Sharing out the kinetic energy in H₁₁¹⁰⁺ as a centred pentagonal prism

Nucleus 1 (charge 1) is at (0,0,0); nuclei 2–6 (charge 1) are at height z = 1.8, 2.55 from the z axis, at azimuths 0°, 72°, …, 288°; nuclei 7–11 (charge 1) are at height z = −1.8, 2.55 from the z axis, at azimuths 0°, 72°, …, 288°. They are held fixed. An electron in ℝ³, at distances r₁, …, r₁₁ from them, has H = −½Δ − 1/r₁ − … − 1/r₁₁ in atomic units. How well do fragments of fewer than 11 nuclei bound its ground energy E from below?

Bounds are rounded outwards (lower ones down, upper ones up). Gaps, and the percentages of them closed, come from the printed bounds.

The point group D₅h makes the sites within {2–11} equivalent. The distances are
site | to 1 | to 2–11
1 | – | 3.12 (×10)
2 | 3.12 | 2.998 (×2), 3.6, 4.68 (×2), 4.85 (×2), 6.04 (×2)

If H is an average of Hamiltonians with charges on fewer sites, E is at least the average of their ground energies, since H's ground state is a trial state for each of these fragments. If each fragment's weight is shared among its images under D₅h, it's enough to match the total charges 1 on {1} and 10 on {2–11}. Single atoms do best with charge 11 each and the weights 1/11 and 10/11, which gives E ≥ −60.5. For more sites, a search with linear programs picks weights, and charges in steps of 0.5. Beyond pairs it skips some sets of sites, favouring the most spread out. Pairs are certified in spheroidal coordinates, larger fragments by Birman–Schwinger.

With nearest-neighbour pairs:
−½Δ − 5.5/r₁ − 5.5/r₂ (sites 3.12 apart) ≥ −16.89, weight 2/11
−½Δ − 5.5/r₂ − 5.5/r₃ (sites 2.998 apart) ≥ −16.97, weight 9/11
The charges add up: (2/11)(5.5) = 1 on {1}; (2/11)(5.5) + (9/11)(11) = 10 on {2–11}. So E ≥ −(2/11)(16.89) − (9/11)(16.97) ≥ −16.96.

With all pairs:
−½Δ − 5.5/r₁ − 5.5/r₂ (sites 3.12 apart) ≥ −16.89, weight 2/11
−½Δ − 5.5/r₂ − 5.5/r₉ (sites 6.04 apart) ≥ −16.04, weight 9/11
The charges add up: (2/11)(5.5) = 1 on {1}; (2/11)(5.5) + (9/11)(11) = 10 on {2–11}. So E ≥ −(2/11)(16.89) − (9/11)(16.04) ≥ −16.20.

With triples:
−½Δ − 4/r₁ − 4/r₂ − 4/r₉ (sites 3.12, 3.12, 6.04 apart) ≥ −10.78, weight 1/4
−½Δ − 3.5/r₂ − 3.5/r₄ − 3.5/r₁₀ (sites 4.85, 6.04, 4.68 apart) ≥ −8.11, weight 2/3
−½Δ − 4/r₂ − 4/r₄ − 4/r₁₀ ≥ −10.51, weight 1/12
The charges add up: (1/4)(4) = 1 on {1}; (1/4)(8) + (2/3)(10.5) + (1/12)(12) = 10 on {2–11}. So E ≥ −(1/4)(10.78) − (2/3)(8.11) − (1/12)(10.51) ≥ −8.98.

With quadruples:
−½Δ − 3/r₁ − 3/r₂ − 3/r₄ − 3/r₁₀ (sites 3.12, 3.12, 3.12, 4.85, 6.04, 4.68 apart) ≥ −7.82, weight 1/3
−½Δ − 2.5/r₂ − 2.5/r₄ − 2.5/r₈ − 2.5/r₁₀ (sites 4.85, 4.68, 6.04, 4.68, 4.68, 4.85 apart) ≥ −5.00, weight 1/2
−½Δ − 3/r₂ − 3/r₄ − 3/r₈ − 3/r₁₀ ≥ −6.97, weight 1/6
The charges add up: (1/3)(3) = 1 on {1}; (1/3)(9) + (1/2)(10) + (1/6)(12) = 10 on {2–11}. So E ≥ −(1/3)(7.82) − (1/2)(5.00) − (1/6)(6.97) ≥ −6.27.

All 11 nuclei together, with 17 Sturmian shells each, give −3.7027 ≤ E ≤ −3.6987 in 2.9 s. Gaps are measured from −3.6987.
fragments | site sets tried | lower | gap/(−E) | previous gap closed | added time
atoms | 2 | −60.5 | 1536% | – | –
nearest-neighbour pairs | 2 | −16.96 | 359% | 77% | 0.2 s
all pairs | 6 | −16.20 | 338% | 6% | 0.4 s
triples | 7 | −8.98 | 143% | 58% | 24 s
quadruples | 7 | −6.27 | 70% | 51% | 20 s
About 15% of the last gap is slack in the fragments' own floors, judging by uncertified energies.

By weight, the chosen pairs are 5.51 apart, against 4.27 over all 55 pairs. Searching again without one pair and its equivalents takes −16.20 to −18.84 for {1,2} and −16.38 for {2,9}. The pair bound lets each fragment choose its own state, with these uncertified moments:
state | ⟨−½Δ⟩ | ⟨1/r⟩ at 1 | ⟨1/r⟩ at 2–11
{1,2}, charges 5.5, 5.5 | 15.1 | 2.91 | 2.91
{2,9}, charges 5.5, 5.5 | 15.1 | – | 2.83
all 11 | 0.54 | 1.02 | 0.322
On average they pay 15.1 of kinetic energy for 31.3 of attraction, where the real state pays 0.54 for 4.2.

The nuclei repel by at least 13.78, so the −8.98 from triples, unlike the atoms' bound, puts this geometry above −0.5, the energy of hydrogen and 10 distant bare nuclei.